Relaxation rate of a birth–death process with stimulated and spontaneous emission

A count n = 0, 1, 2, … rises by one at rate b(n) = 3(n + 1) (stimulated and spontaneous emission) and falls by one at rate d(n) = 0.25n(n + 1) + 0.5n²/(n² + 1) (recombination with an excess partner + sigmoidal predation). Bound the generator's gap Δ, with no cut-off on n.

Bounds are rounded outwards (lower ones down, upper ones up), and the constant B in Hardy's inequality is rounded up. Percentages come from the printed bounds.

For any observable f, the differences f(n+1) − f(n) decay under a tridiagonal matrix whose row n is −d(n), a(n) = b(n) + d(n+1), −b(n+1). Constants drop out, so its lowest level is Δ. A positive trial vector with successive ratios v(n) gives Chen's Barta-type bound Δ ≥ inf κ(n), κ = a(n) − d(n)/v(n−1) − b(n+1)v(n).
With v = 1, κ = (n⁵ − 3n⁴ − 7n³ − 13n² − 6n − 9)/[2(n² + 1)(n² + 2n + 2)], and runs −2.25, −1.85, −1.45, −0.979, −0.490, 0.00572, …. Its least value is at n = 0, and gives no bound.

From π(n+1)/π(n) = b(n)/d(n+1), the equilibrium π runs 0.00022, 0.00087, 0.0027, 0.0071, 0.016, 0.029, 0.048, 0.070, 0.091, 0.106, 0.114, 0.112, 0.102, 0.087, 0.069, 0.051, 0.036, 0.024, 0.015, 0.0089, 0.0051, 0.0027, …, with median 11. Hardy's inequality gives Δ ≥ 1/(4B), where B is the largest product of a tail's probability and the resistance Σ1/(πb) between it and the median. From the unrounded π, the largest on each side are 0.0002163 × 1795 for n ≤ 0 and 0.2139 × 0.7724 for n ≥ 14. So Δ ≥ 1/(4 × 0.389) ≥ 0.642.

To force κ ≥ x, take p(n) = b(n+1)v(n) from the pivots p(n) = a(n) − x − b(n)d(n)/p(n−1). Long values of b, d and a are shown to five digits, but used unrounded:
n | b | d | a | p at x = 1.94, rounded down | at 1.95, up
0 | 3 | 0 | 3.75 | 1.81 | 1.8
1 | 6 | 0.75 | 7.9 | 3.473 | 3.45
2 | 9 | 1.9 | 12.45 | 5.586 | 5.544
3 | 12 | 3.45 | 297/17 | 8.119 | 8.054
4 | 15 | 93/17 | 1195/52 | 10.93 | 10.85
5 | 18 | 415/52 | 2145/74 | 13.9 | 13.8
6 | 21 | 813/74 | 35.49 | 16.95 | 16.83
7 | 24 | 14.49 | 2762/65 | 20.03 | 19.88
8 | 27 | 1202/65 | 8199/164 | 23.12 | 22.93
9 | 30 | 3771/164 | 57.995 | 26.21 | 25.97
10 | 33 | 5655/202 | 66.496 | 29.3 | 28.98
11 | 36 | 8173/244 | 75.497 | 32.4 | 31.94
12 | 39 | 5727/145 | 84.997 | 35.51 | 34.83
13 | 42 | 45.997 | 94.997 | 38.65 | 37.59
14 | 45 | 52.997 | 105.50 | 41.85 | 40.11
15 | 48 | 60.498 | 116.50 | 45.16 | 42.15
16 | 51 | 68.498 | 128.00 | 48.7 | 43.17
17 | 54 | 76.998 | 140.00 | 52.68 | 41.74
18 | 57 | 85.998 | 152.50 | 57.5 | 33.11
19 | 60 | 95.499 | 165.50 | 63.9 | −9.508
20 | 63 | 105.50 | 179.00 | – | –
As p(19) ≥ b(20), continue with v = 1. Then κ(20 + j) − 1.94 ≥ (25j⁵ + 2328j⁴ + 85871j³ + 1564444j² + 14028216j + 49274301)/[50(j² + 40j + 401)(j² + 42j + 442)] ≥ 0, so Δ ≥ 1.94. The pivot −9.508 shows that a finite block has a level at or below 1.95, so Δ ≤ 1.95.

The same two tests, with x optimized:
pivots kept | tail v | Δ ≥ | Δ ≤ | width over the best upper bound | seconds
4 | 1 | none | 2.36 | – | 0.2
8 | 1 | 0.480 | 2.13 | 85% | 0.2
12 | 1 | 1.63 | 2.031 | 21% | 0.2
16 | 1 | 1.921 | 1.973 | 2.7% | 0.2
20 | 1 | 1.9420 | 1.9477 | 0.29% | 0.2
24 | 1 | 1.94332 | 1.94366 | 0.017% | 0.2
28 | 1 | 1.94337 | 1.94339 | 0.0010% | 0.2

So 1.94337 ≤ Δ ≤ 1.94339, a width of 0.0010% of the upper bound. Hardy reaches 33% of that bound. The test function n has ⟨b⟩/Var n ≈ 35.4/12.3, about 1.48 times that bound (uncertified).